Two electrons in a box with two barriers, in one dimension

Two electrons (ħ = m = 1) move in the continuum between hard walls at x = ±3, in the potential v(x) = χ[−1.25, −0.75] + 0.5χ[0.5, 1.5], where χ is 1 on its interval and 0 elsewhere. They have the softened Coulomb repulsion w(r) = 2/√(r² + 1). E is the lowest singlet, and E′ the lowest triplet.

Bounds, including those on w, one-electron levels and Onsager's cost, are rounded outwards (lower ones down, upper ones up). Tabulated gaps and the percentage recovered come from the printed numbers.

The lowest one-electron levels are:
orbital | free wavenumber | energy to first order in v | certified at least
1 | (1/6)π | 0.137 + 0.248 | 0.365
2 | (1/3)π | 0.548 + 0.241 | 0.757
3 | (1/2)π | 1.234 + 0.039 | 1.270
Dropping w gives E ≥ 2 × 0.365 = 0.730, and w ≥ w(6) ≥ 0.328 raises that to 1.058.

Onsager: w is positive definite, so the two electrons with countercharges 0.9 and 0.9 at −1.5 and 1.25 have energy ≥ 0, self-terms included. In place of their repulsion, v gains 0.9w(|x + 1.5|) + 0.9w(|x − 1.25|), at a cost of ½(2 + 0.9² + 0.9²)w(0) + 0.81w(2.75) ≤ 4.174. The new levels give E ≥ 2 × 2.570 − 4.174 = 0.966, recovering 21% of w's effect (about 1.10).

A preliminary trial state gives E ≤ 1.84. Bazley's inequality w ≥ P[P(w + c)⁻¹P]⁻¹P − c holds for any projection P and shift c > 0. If P keeps the orbital products with energy under the cutoff 1.84 + c, all others stay at or above 1.84, and a finite matrix gives the bound. For the orbitals (1,1) alone, ⟨w⟩ ≈ 1.349 would become 1/0.7450 − 0.15 ≈ 1.192 at c = 0.15. The cutoff 1.99 keeps (1,1), (1,2), (1,3) and (2,2), where 1/(w + 0.15) ≈ [[0.745, −0.004, 0.171, −0.197], [−0.004, 0.688, −0.004, 0.009], [0.171, −0.004, 0.814, −0.290], [−0.197, 0.009, −0.290, 0.955]]. From unrounded entries and orbital energies, H becomes [[2.037, 0.005, −0.223, 0.232], [0.005, 2.427, 0.002, −0.012], [−0.223, 0.002, 2.898, 0.382], [0.232, −0.012, 0.382, 2.577]], which gives 1.830. The final trial state's main configurations in the first eight orbitals have these uncertified weights.
orbitals | energy | in that matrix's lowest state | in the final trial state
(1,1) | 2 × 0.365 = 0.730 | 0.7057 | 0.7056
(2,2) | 2 × 0.757 = 1.514 | 0.1853 | 0.1869
(1,3) | 0.365 + 1.270 = 1.635 | 0.1087 | 0.1070
(1,2) | 0.365 + 0.757 = 1.122 | 0.0003 | 0.0003
all others | – | under 0.0005 | 0.0002

Rayleigh–Ritz gives upper bounds, and gaps are relative to w's effect, 1.10.
c | cutoff | states | lower | upper | gap | time
0.15 | 1.99 | 4 | 1.8301 | 1.8323 | 0.20% | 20 ms
3 | 4.84 | 11 | 1.83144 | 1.83159 | 0.014% | 20 ms
10 | 11.84 | 31 | 1.831473 | 1.831500 | 0.0025% | 20 ms
30 | 31.84 | 88 | 1.831474 | 1.831499 | 0.0023% | 30 ms
At the fixed cutoff 11.84, c = 0.5 gives 1.831462, c = 5 gives 1.831472, c = 10 gives 1.831473 and c = 11 gives only the omitted states' 11.84 − 11 = 0.84. Altogether 1.831474 ≤ E ≤ 1.831499. Even without w, the enclosures of the orbital energies would leave a gap of 2.7×10⁻⁵.

The same method encloses the other state.
state | bound without w | main orbitals and weight | lower | upper | minus E
lowest triplet | 1.122 | (1,2), 93% | 1.902937 | 1.902960 | [0.071438, 0.071486]

Other repulsions give:
w | E | E′ − E
0.2/√(r² + 1) | [0.86470, 0.86474] | [0.34350, 0.34357]
0.5/√(r² + 1) | [1.05530, 1.05534] | [0.27644, 0.27651]
1/√(r² + 1) | [1.34703, 1.34707] | [0.18324, 0.18331]
3/√(r² + 1) | [2.22178, 2.22181] | [0.02748, 0.02754]